Which orbitals need the T2′ condition

Example 1: hydrazine with its H3–N1–N2–H5 dihedral at 180°, in 6-31G

Hydrazine (H₄N₂, SMILES NN, with its heavy atoms numbered from the left), turned about its N1–N2 bond so that the dihedral H3–N1–N2–H5 is 180° (from 81°). Its nuclei are fixed at these points, in Å:
N1 0.008 −0.713 0.003
N2 −0.008 0.713 0.003
H3 0.485 −1.107 0.815
H4 0.498 −1.017 −0.834
H5 −0.498 1.017 −0.834
H6 −0.485 1.107 0.815
We keep 14 electrons in 24 localized RHF/6-31G orbitals, and freeze 4 core electrons. Filled in Hartree–Fock: 1 = sp(N1), 2 = σ(N1–N2), 3 = σ(N1–H3), 4 = σ(N1–H4), 5 = sp(N2), 6 = σ(N2–H5), 7 = σ(N2–H6). Empty: 8 = σ*(N1–N2), 9 = σ*(N1–H3), 10 = σ*(N1–H4), 11 = σ*(N2–H5), 12 = σ*(N2–H6). Outer (empty, and beyond the valence shells): 13–16 = s, px, py, pz on N1; 17–20 = s, px, py, pz on N2; 21 = s on H3; 22 = s on H4; 23 = s on H5; 24 = s on H6.

H is the Hamiltonian in these orbitals, defined by its integrals rounded to doubles, and E₀ is its lowest singlet energy, in this finite basis and not the continuum. Energies are in millihartree, measured from the Hartree–Fock energy, rounded to −111.11049 hartree. Hartree–Fock means the solution that our iterations reach, which need not be the lowest. Bounds are proved, rounding errors included, and other numbers are only computed. The bounds are rounded outwards, and the windows between them come from the printed numbers, as do percentages. A solve can stop short of its optimum, usually by under 0.1 millihartree, so two solves of the same program can differ slightly.

A lower bound L comes from a semidefinite program that writes H − L as a sum of squares, plus terms that vanish at this electron number and spin. The P, Q and G conditions supply the squares O†O in which O is a sum of terms a_p a_q (P), of terms a†_p a†_q (Q), or of terms a†_p a_q and a constant (G). The T2′ condition supplies (C + u)†(C + u) + (C + v)(C + v)†, whose three-body parts cancel. Here C is a sum of cubic terms a†_p a_q a_r, and u and v are sums of single annihilators. We use the doublet part of T2′, in which C has spin ½ and is a sum of terms E_pq a_r, where E_pq = a†_p↑ a_q↑ + a†_p↓ a_q↓. The dual program minimizes the energy over one- and two-electron density matrices that give the vanishing terms a zero mean and no allowed square a negative one. No real state need have these relaxed density matrices. A square's mean is a quadratic form in its coefficients, so each condition says that this form's matrix has no negative eigenvalue. To write it, we normal-order the terms with respect to Hartree–Fock, and count distinct products of spin-orbital operators as orthonormal.

An upper bound comes from a trial state, for which we try two or more choices of orbitals and starting point, suggested by a rough solve with T2′, and keep the most promising. Apart from the bound, we compute the state's second-order perturbation correction, from a random sample of its terms if there are too many to sum.

A selected-CI trial state of about 1 million determinants in localized orbitals gives E₀ ≤ −245.0, and second-order perturbation theory would lower its energy by 1.1. P, Q and G give E₀ ≥ −310.6, so the window between the bounds is 65.6 wide.

The whole T2′ matrix has rows for 24³ = 13824 index triples pqr. It gives E₀ ≥ −247.9, a window of 2.9. To see which orbitals it needs, we now allow only the triples with all three indices in a set A, and let u and v range over all orbitals. Each round tries adding each group of orbitals to A, and also loosening the rule so that a triple needs one index fewer in A, and keeps the change that gains most per new triple. We stop once we have 94% of the whole matrix's gain or 70% of its triples, or when only one group is left. A group's change in occupation is the sum of |occupation − Hartree–Fock occupation| over its orbitals.
group | orbitals | change in occupation in the trial state | in the relaxed density matrices of P, Q and G
sp(N1) | 1 | 0.024 | 0.053
σ(N1–N2) | 2, 8 | 0.077 | 0.097
σ(N1–H3) | 3, 9 | 0.052 | 0.071
σ(N1–H4) | 4, 10 | 0.052 | 0.070
sp(N2) | 5 | 0.024 | 0.053
σ(N2–H5) | 6, 11 | 0.052 | 0.070
σ(N2–H6) | 7, 12 | 0.052 | 0.071
outer(N1) | 13–16 | 0.027 | 0.039
outer(N2) | 17–20 | 0.027 | 0.039
outer(H) | 21–24 | 0.008 | 0.017

Before trying a change, we find the lowest and the fifth-lowest eigenvalue of the enlarged T2′ matrix at the present relaxed density matrices, in thousandths. A negative eigenvalue is a violation, and any above −0.05 is shown as 0. We also find the excess pair energy: how much lower the relaxed density matrices put the mean of H's double excitations ij → ab, from occupied to empty orbitals, than the trial state does. It counts the excitations whose four indices would contain an allowed triple for the first time. We leave it out where it is negligible for every change, and altogether if the relaxed one-electron density matrix, with either none or all of the triples, is far from the trial state's.

We start with σ(N1–N2) and σ(N2–H6), where the trial state changes the occupations most. That allows 4³ = 64 triples and gives E₀ ≥ −310.6, a window of 65.6.

Round 1, with A = {2, 7, 8, 12}.
change | new triples | lowest eigenvalue | fifth | excess pair energy
sp(N1) | 61 | −0.5 | −0.1 | 1.9
σ(N1–H3) | 152 | −2.1 | −0.9 | 7.0
σ(N1–H4) | 152 | −2.5 | −1.5 | 6.8
sp(N2) | 61 | −1.9 | −0.6 | 6.5
σ(N2–H5) | 152 | −5.0 | −3.9 | 11.6
outer(N1) | 448 | −0.8 | −0.1 | 3.7
outer(N2) | 448 | −2.0 | −1.0 | 5.6
outer(H) | 448 | −0.9 | −0.2 | 1.6
looser rule | 960 | −8.2 | −6.8 | 17.1
Gains (here and below, from the unrounded bounds), largest first: looser rule 4.2, σ(N2–H5) 1.2, outer(N2) 0.41, σ(N1–H4) 0.15, sp(N2) 0.15, σ(N1–H3) 0.11, outer(H) 0.09, outer(N1) 0.06, sp(N1) 0.03.
We add σ(N2–H5), which allows 6³ = 216 triples and gives E₀ ≥ −309.4, a window of 64.4.

Round 2, with A = {2, 6–8, 11, 12}.
change | new triples | lowest eigenvalue | fifth | excess pair energy
sp(N1) | 127 | −2.0 | −1.0 | 2.2
σ(N1–H3) | 296 | −3.4 | −2.0 | 7.3
σ(N1–H4) | 296 | −3.4 | −2.1 | 7.2
sp(N2) | 127 | −6.8 | −5.2 | 4.5
outer(N1) | 784 | −1.4 | −1.0 | 4.2
outer(N2) | 784 | −4.7 | −2.9 | 6.9
outer(H) | 784 | −2.0 | −1.0 | 2.7
looser rule | 1944 | −11.5 | −8.3 | 15.3
Gains, largest first: looser rule 12.2, outer(N2) 4.2, sp(N2) 3.2, outer(H) 1.1, outer(N1) 0.62, σ(N1–H3) 0.60, σ(N1–H4) 0.59, sp(N1) 0.31.
We add sp(N2), which allows 7³ = 343 triples and gives E₀ ≥ −306.2, a window of 61.2.

Round 3, with A = {2, 5–8, 11, 12}.
change | new triples | lowest eigenvalue | fifth | excess pair energy
sp(N1) | 169 | −3.0 | −1.7 | 2.3
σ(N1–H3) | 386 | −4.3 | −2.6 | 7.3
σ(N1–H4) | 386 | −4.3 | −2.7 | 7.3
outer(N1) | 988 | −2.0 | −1.4 | 4.1
outer(N2) | 988 | −6.6 | −4.2 | 8.3
outer(H) | 988 | −2.1 | −1.4 | 2.8
looser rule | 2499 | −9.9 | −7.2 | 15.6
Gains, largest first: looser rule 17.7, outer(N2) 8.8, outer(H) 2.2, outer(N1) 1.4, σ(N1–H3) 1.1, σ(N1–H4) 1.1, sp(N1) 0.88.
We add outer(N2), which allows 11³ = 1331 triples and gives E₀ ≥ −297.4, a window of 52.4.

Round 4, with A = {2, 5–8, 11, 12, 17–20}.
change | new triples | lowest eigenvalue | fifth | excess pair energy
sp(N1) | 397 | −3.8 | −2.7 | 2.8
σ(N1–H3) | 866 | −5.7 | −3.5 | 7.6
σ(N1–H4) | 866 | −5.8 | −3.5 | 7.6
outer(N1) | 2044 | −3.3 | −2.3 | 3.8
outer(H) | 2044 | −2.9 | −1.9 | 2.4
looser rule | 4719 | −8.8 | −7.0 | 9.2
Gains, largest first: looser rule 15.0, outer(H) 4.9, outer(N1) 4.2, σ(N1–H4) 2.8, σ(N1–H3) 2.7, sp(N1) 2.3.
We add sp(N1), which allows 12³ = 1728 triples and gives E₀ ≥ −295.1, a window of 50.1.

Round 5, with A = {1, 2, 5–8, 11, 12, 17–20}.
change | new triples | lowest eigenvalue | fifth | excess pair energy
σ(N1–H3) | 1016 | −7.7 | −4.8 | 12.0
σ(N1–H4) | 1016 | −7.7 | −4.7 | 11.9
outer(N1) | 2368 | −4.5 | −2.7 | 6.6
outer(H) | 2368 | −3.1 | −1.9 | 2.7
looser rule | 5184 | −9.6 | −8.0 | 15.2
Gains, largest first: looser rule 17.7, outer(N1) 5.7, outer(H) 5.3, σ(N1–H4) 4.3, σ(N1–H3) 4.3.
We add σ(N1–H4), which allows 14³ = 2744 triples and gives E₀ ≥ −290.8, a window of 45.8.

Round 6, with A = {1, 2, 4–8, 10–12, 17–20}.
change | new triples | lowest eigenvalue | fifth | excess pair energy
σ(N1–H3) | 1352 | −12.3 | −8.9 | 9.5
outer(N1) | 3088 | −5.5 | −3.5 | 8.5
outer(H) | 3088 | −3.3 | −2.3 | 3.7
looser rule | 5880 | −12.7 | −8.7 | 13.0
Gains, largest first: looser rule 25.4, σ(N1–H3) 11.5, outer(N1) 10.2, outer(H) 7.1.
We add σ(N1–H3), which allows 16³ = 4096 triples and gives E₀ ≥ −279.4, a window of 34.4.

Round 7, with A = {1–12, 17–20}.
change | new triples | lowest eigenvalue | fifth | excess pair energy
outer(N1) | 3904 | −6.8 | −4.7 | 8.1
outer(H) | 3904 | −3.3 | −2.3 | 4.4
looser rule | 6144 | −6.9 | −5.0 | 11.2
Gains, largest first: looser rule 26.9, outer(N1) 18.8, outer(H) 9.9.
We add outer(N1), which allows 20³ = 8000 triples and gives E₀ ≥ −260.6, a window of 15.6.

So 58% of the triples gain 50.0 of the possible 62.7, or 80%.

Example 2: hydrazine with its N1–N2 bond stretched to 1.70 Å, in 6-31G

The definitions and methods carry over from above, with every symbol now referring to this example.

Hydrazine (H₄N₂, SMILES NN, with its heavy atoms numbered from the left), with its N1–N2 bond stretched from 1.43 to 1.70 Å. Its nuclei are fixed at these points, in Å:
N1 0.108 −0.843 −0.079
N2 −0.108 0.843 −0.079
H3 0.465 −1.2 0.809
H4 −0.797 −1.271 −0.253
H5 0.797 1.271 −0.253
H6 −0.465 1.2 0.809
We keep 14 electrons in 24 localized RHF/6-31G orbitals, and freeze 4 core electrons. Filled in Hartree–Fock: 1 = sp(N1), 2 = σ(N1–N2), 3 = σ(N1–H3), 4 = σ(N1–H4), 5 = sp(N2), 6 = σ(N2–H5), 7 = σ(N2–H6). Empty: 8 = σ*(N1–N2), 9 = σ*(N1–H3), 10 = σ*(N1–H4), 11 = σ*(N2–H5), 12 = σ*(N2–H6). Outer (empty, and beyond the valence shells): 13–16 = s, px, py, pz on N1; 17–20 = s, px, py, pz on N2; 21 = s on H3; 22 = s on H4; 23 = s on H5; 24 = s on H6.

Energies are in millihartree, measured from the Hartree–Fock energy, rounded to −111.08589 hartree.

A selected-CI trial state of about 1 million determinants in localized orbitals gives E₀ ≤ −259.8, and second-order perturbation theory would lower its energy by 1.4. P, Q and G give E₀ ≥ −325.2, so the window between the bounds is 65.4 wide.

The whole T2′ matrix has rows for 24³ = 13824 index triples pqr. It gives E₀ ≥ −263.0, a window of 3.2. To see which orbitals it needs, we now allow only the triples with all three indices in a set A, and let u and v range over all orbitals. Each round tries adding each group of orbitals to A, and keeps the change that gains most.
group | orbitals | change in occupation in the trial state | in the relaxed density matrices of P, Q and G
sp(N1) | 1 | 0.026 | 0.056
σ(N1–N2) | 2, 8 | 0.152 | 0.190
N1–H bonds | 3, 4, 9, 10 | 0.106 | 0.144
sp(N2) | 5 | 0.026 | 0.056
N2–H bonds | 6, 7, 11, 12 | 0.106 | 0.144
outer(N1) | 13–16 | 0.028 | 0.039
outer(N2) | 17–20 | 0.028 | 0.039
outer(H) | 21–24 | 0.009 | 0.017

We start with σ(N1–N2) and N2–H bonds, where the trial state changes the occupations most. That allows 6³ = 216 triples and gives E₀ ≥ −323.9, a window of 64.1.

Round 1, with A = {2, 6–8, 11, 12}.
change | new triples | lowest eigenvalue | fifth | excess pair energy
sp(N1) | 127 | −3.0 | −1.6 | 2.3
N1–H bonds | 784 | −7.5 | −5.5 | 18.6
sp(N2) | 127 | −6.6 | −5.1 | 4.8
outer(N1) | 784 | −1.7 | −1.4 | 4.1
outer(N2) | 784 | −5.1 | −2.8 | 6.8
outer(H) | 784 | −2.1 | −0.9 | 2.9
Gains (here and below, from the unrounded bounds), largest first: outer(N2) 4.4, sp(N2) 3.6, N1–H bonds 2.3, outer(H) 1.2, outer(N1) 0.69, sp(N1) 0.42.
We add outer(N2), which allows 10³ = 1000 triples and gives E₀ ≥ −319.5, a window of 59.7.

Round 2, with A = {2, 6–8, 11, 12, 17–20}.
change | new triples | lowest eigenvalue | fifth | excess pair energy
sp(N1) | 331 | −3.3 | −1.8 | 2.7
N1–H bonds | 1744 | −8.9 | −6.5 | 19.5
sp(N2) | 331 | −7.6 | −5.5 | 6.5
outer(N1) | 1744 | −2.7 | −2.0 | 4.5
outer(H) | 1744 | −3.0 | −1.4 | 3.1
Gains, largest first: sp(N2) 8.4, N1–H bonds 4.7, outer(H) 3.9, outer(N1) 2.5, sp(N1) 1.1.
We add sp(N2), which allows 11³ = 1331 triples and gives E₀ ≥ −311.1, a window of 51.3.

Round 3, with A = {2, 5–8, 11, 12, 17–20}.
change | new triples | lowest eigenvalue | fifth | excess pair energy
sp(N1) | 397 | −5.5 | −3.4 | 2.6
N1–H bonds | 2044 | −10.7 | −8.5 | 19.2
outer(N1) | 2044 | −3.6 | −2.6 | 3.4
outer(H) | 2044 | −3.2 | −1.9 | 2.5
Gains, largest first: N1–H bonds 7.4, outer(H) 5.2, outer(N1) 4.1, sp(N1) 2.1.
We add N1–H bonds, which allows 15³ = 3375 triples and gives E₀ ≥ −303.7, a window of 43.9.

Round 4, with A = {2–12, 17–20}.
change | new triples | lowest eigenvalue | fifth | excess pair energy
sp(N1) | 721 | −8.5 | −5.6 | 4.7
outer(N1) | 3484 | −6.4 | −3.8 | 7.5
outer(H) | 3484 | −3.3 | −2.5 | 4.7
Gains, largest first: outer(N1) 12.8, sp(N1) 8.7, outer(H) 8.6.
We add outer(N1), which allows 19³ = 6859 triples and gives E₀ ≥ −290.9, a window of 31.1.

Round 5, with A = {2–20}.
change | new triples | lowest eigenvalue | fifth | excess pair energy
sp(N1) | 1141 | −9.8 | −5.1 | 4.6
outer(H) | 5308 | −3.6 | −3.1 | 5.0
Gains, largest first: sp(N1) 14.9, outer(H) 14.1.
We add sp(N1), which allows 20³ = 8000 triples and gives E₀ ≥ −276.0, a window of 16.2.

So 58% of the triples gain 49.2 of the possible 62.2, or 79%.

Example 3: nitrosamine with its N1–N2 bond stretched to 2.10 Å, in 6-31G

The definitions and methods carry over from above, with every symbol now referring to this example.

Nitrosamine (H₂N₂O, SMILES NN=O, with its heavy atoms numbered from the left), with its N1–N2 bond stretched from 1.31 to 2.10 Å. Its nuclei are fixed at these points, in Å:
N1 0.376 −1.447 0
N2 −0.629 0.396 0
O 0.069 1.394 0
H4 1.397 −1.513 0
H5 −0.182 −2.285 0
We keep 18 electrons in 28 localized RHF/6-31G orbitals, and freeze 6 core electrons. Filled in Hartree–Fock: 1 = pz(N1), 2 = σ(N1–N2), 3 = σ(N1–H4), 4 = σ(N1–H5), 5 = sp(N2), 6 = σ(N2–O), 7 = πz(N2–O), 8 = s(O), 9 = p(O). Empty: 10 = σ*(N1–N2), 11 = σ*(N1–H4), 12 = σ*(N1–H5), 13 = σ*(N2–O), 14 = πz*(N2–O). Outer (empty, and beyond the valence shells): 15–18 = s, px, py, pz on N1; 19–22 = s, px, py, pz on N2; 23–26 = s, px, py, pz on O; 27 = s on H4; 28 = s on H5.

Energies are in millihartree, measured from the Hartree–Fock energy, rounded to −184.59085 hartree.

A selected-CI trial state of about 1 million determinants in localized orbitals gives E₀ ≤ −450.7, and second-order perturbation theory would lower its energy by 10.3. P, Q and G give E₀ ≥ −584.0, so the window between the bounds is 133.3 wide.

The whole T2′ matrix has rows for 28³ = 21952 index triples pqr. It gives E₀ ≥ −470.5, a window of 19.8. To see which orbitals it needs, we now allow only the triples with at least two indices in a set A, and let u and v range over all orbitals. Each round tries adding each group of orbitals to A, and also loosening the rule so that a triple needs one index fewer in A, and keeps the change that gains most per new triple.
group | orbitals | change in occupation in the trial state | in the relaxed density matrices of P, Q and G
pz(N1) | 1 | 0.349 | 0.492
σ(N1–N2) | 2, 10 | 0.485 | 0.571
N1–H bonds | 3, 4, 11, 12 | 0.099 | 0.157
sp(N2) | 5 | 0.043 | 0.076
σ(N2–O) | 6, 13 | 0.070 | 0.090
πz(N2–O) | 7, 14 | 0.471 | 0.595
filled(O) | 8, 9 | 0.137 | 0.192
outer(N1) | 15–18 | 0.029 | 0.046
outer(N2) | 19–22 | 0.028 | 0.052
outer(O) | 23–26 | 0.033 | 0.054
outer(H4) | 27 | 0.002 | 0.005
outer(H5) | 28 | 0.002 | 0.005

Round 1, with A empty.
change | new triples | lowest eigenvalue | fifth
pz(N1) | 82 | 0 | 0
σ(N1–N2) | 320 | 0 | 0
N1–H bonds | 1216 | −10.3 | −9.0
sp(N2) | 82 | 0 | 0
σ(N2–O) | 320 | −2.3 | −1.0
πz(N2–O) | 320 | −5.3 | −2.1
filled(O) | 320 | −1.7 | 0
outer(N1) | 1216 | −0.3 | −0.1
outer(N2) | 1216 | 0 | 0
outer(O) | 1216 | −1.7 | −0.4
outer(H4) | 82 | 0 | 0
outer(H5) | 82 | 0 | 0
Gains (here and below, from the unrounded bounds), largest first: N1–H bonds 6.1, πz(N2–O) 0.32, outer(O) 0.32, σ(N2–O) 0.22, filled(O) 0.03, pz(N1) 0.01, σ(N1–N2) 0.01, sp(N2) 0.01, outer(N1) 0.01, outer(N2) 0.01, outer(H4) 0.01, outer(H5) 0.01.
We add N1–H bonds, which allows 4³ + 3·4²·24 = 1216 triples and gives E₀ ≥ −577.9, a window of 127.2.

Round 2, with A = {3, 4, 11, 12}.
change | new triples | lowest eigenvalue | fifth
pz(N1) | 634 | −6.8 | −2.4
σ(N1–N2) | 1376 | −7.3 | −4.7
sp(N2) | 634 | −1.9 | −1.3
σ(N2–O) | 1376 | −4.4 | −3.0
πz(N2–O) | 1376 | −7.4 | −4.4
filled(O) | 1376 | −2.3 | −1.7
outer(N1) | 3136 | −5.9 | −3.2
outer(N2) | 3136 | −2.9 | −1.7
outer(O) | 3136 | −2.4 | −1.0
outer(H4) | 634 | −1.6 | −0.8
outer(H5) | 634 | −1.6 | −0.8
looser rule | 6912 | −17.9 | −9.0
Gains, largest first: looser rule 19.0, outer(N1) 8.5, σ(N1–N2) 6.4, pz(N1) 6.3, πz(N2–O) 3.1, outer(N2) 2.0, outer(H4) 1.2, outer(H5) 1.2, σ(N2–O) 1.1, filled(O) 1.0, outer(O) 0.99, sp(N2) 0.75.
We add pz(N1), which allows 5³ + 3·5²·23 = 1850 triples and gives E₀ ≥ −571.6, a window of 120.9.

Round 3, with A = {1, 3, 4, 11, 12}.
change | new triples | lowest eigenvalue | fifth
σ(N1–N2) | 1580 | −16.6 | −7.4
sp(N2) | 742 | −5.9 | −2.3
σ(N2–O) | 1580 | −7.4 | −5.0
πz(N2–O) | 1580 | −15.0 | −9.3
filled(O) | 1580 | −4.4 | −2.5
outer(N1) | 3496 | −4.3 | −2.9
outer(N2) | 3496 | −3.8 | −2.6
outer(O) | 3496 | −3.5 | −1.5
outer(H4) | 742 | −1.5 | −0.8
outer(H5) | 742 | −1.4 | −0.8
looser rule | 7935 | −17.3 | −12.9
Gains, largest first: looser rule 20.1, σ(N1–N2) 13.5, outer(N1) 8.3, πz(N2–O) 3.7, outer(N2) 2.8, filled(O) 1.8, σ(N2–O) 1.7, outer(O) 1.4, outer(H4) 1.3, outer(H5) 1.3, sp(N2) 1.2.
We add σ(N1–N2), which allows 7³ + 3·7²·21 = 3430 triples and gives E₀ ≥ −558.1, a window of 107.4.

Round 4, with A = {1–4, 10–12}.
change | new triples | lowest eigenvalue | fifth
sp(N2) | 922 | −7.8 | −5.1
σ(N2–O) | 1916 | −9.9 | −7.3
πz(N2–O) | 1916 | −19.3 | −13.9
filled(O) | 1916 | −12.5 | −8.3
outer(N1) | 4072 | −6.3 | −3.5
outer(N2) | 4072 | −8.8 | −3.9
outer(O) | 4072 | −6.9 | −3.2
outer(H4) | 922 | −1.3 | −0.6
outer(H5) | 922 | −1.2 | −0.6
looser rule | 9261 | −26.3 | −16.1
Gains, largest first: looser rule 27.7, πz(N2–O) 8.6, outer(N1) 8.3, filled(O) 6.6, outer(N2) 6.5, σ(N2–O) 6.0, sp(N2) 4.4, outer(O) 3.5, outer(H4) 1.2, outer(H5) 1.2.
We add sp(N2), which allows 8³ + 3·8²·20 = 4352 triples and gives E₀ ≥ −553.7, a window of 103.0.

Round 5, with A = {1–5, 10–12}.
change | new triples | lowest eigenvalue | fifth
σ(N2–O) | 2048 | −10.4 | −7.2
πz(N2–O) | 2048 | −24.4 | −13.1
filled(O) | 2048 | −13.2 | −8.8
outer(N1) | 4288 | −5.8 | −3.5
outer(N2) | 4288 | −8.1 | −4.4
outer(O) | 4288 | −7.3 | −3.4
outer(H4) | 994 | −1.2 | −0.6
outer(H5) | 994 | −1.2 | −0.6
looser rule | 9600 | −26.2 | −16.9
Gains, largest first: looser rule 36.8, πz(N2–O) 14.0, σ(N2–O) 10.0, filled(O) 9.7, outer(N2) 9.6, outer(N1) 8.6, outer(O) 5.3, outer(H4) 1.2, outer(H5) 1.2.
We add πz(N2–O), which allows 10³ + 3·10²·18 = 6400 triples and gives E₀ ≥ −539.7, a window of 89.0.

Round 6, with A = {1–5, 7, 10–12, 14}.
change | new triples | lowest eigenvalue | fifth
σ(N2–O) | 2240 | −11.8 | −7.9
filled(O) | 2240 | −10.6 | −6.9
outer(N1) | 4576 | −5.0 | −2.6
outer(N2) | 4576 | −8.0 | −5.0
outer(O) | 4576 | −9.5 | −5.4
outer(H4) | 1102 | −1.2 | −0.7
outer(H5) | 1102 | −1.2 | −0.6
looser rule | 9720 | −17.7 | −11.6
Gains, largest first: looser rule 44.2, σ(N2–O) 20.1, filled(O) 16.4, outer(O) 13.8, outer(N2) 13.3, outer(N1) 8.9, outer(H5) 1.3, outer(H4) 1.2.
We add σ(N2–O), which allows 12³ + 3·12²·16 = 8640 triples and gives E₀ ≥ −519.5, a window of 68.8.

Round 7, with A = {1–7, 10–14}.
change | new triples | lowest eigenvalue | fifth
filled(O) | 2336 | −10.1 | −6.1
outer(N1) | 4672 | −4.4 | −2.3
outer(N2) | 4672 | −6.2 | −3.3
outer(O) | 4672 | −9.1 | −4.9
outer(H4) | 1162 | −1.1 | −0.5
outer(H5) | 1162 | −1.1 | −0.5
looser rule | 9216 | −13.2 | −8.1
Gains, largest first: looser rule 38.6, filled(O) 25.4, outer(O) 19.9, outer(N2) 14.3, outer(N1) 9.0, outer(H4) 1.3, outer(H5) 1.3.
We add filled(O), which allows 14³ + 3·14²·14 = 10976 triples and gives E₀ ≥ −494.1, a window of 43.4.

Round 8, with A = {1–14}.
change | new triples | lowest eigenvalue | fifth
outer(N1) | 4576 | −3.5 | −1.5
outer(N2) | 4576 | −4.7 | −1.9
outer(O) | 4576 | −4.3 | −1.9
outer(H4) | 1174 | −1.1 | −0.5
outer(H5) | 1174 | −1.1 | −0.5
looser rule | 8232 | −5.6 | −4.0
Gains, largest first: looser rule 23.1, outer(O) 11.8, outer(N2) 10.7, outer(N1) 6.8, outer(H4) 1.2, outer(H5) 1.2.
We loosen the rule to at least one index in A, which allows 28³ − 14³ = 19208 triples and gives E₀ ≥ −471.0, a window of 20.3.

So 88% of the triples gain 113.0 of the possible 113.5, or 100%.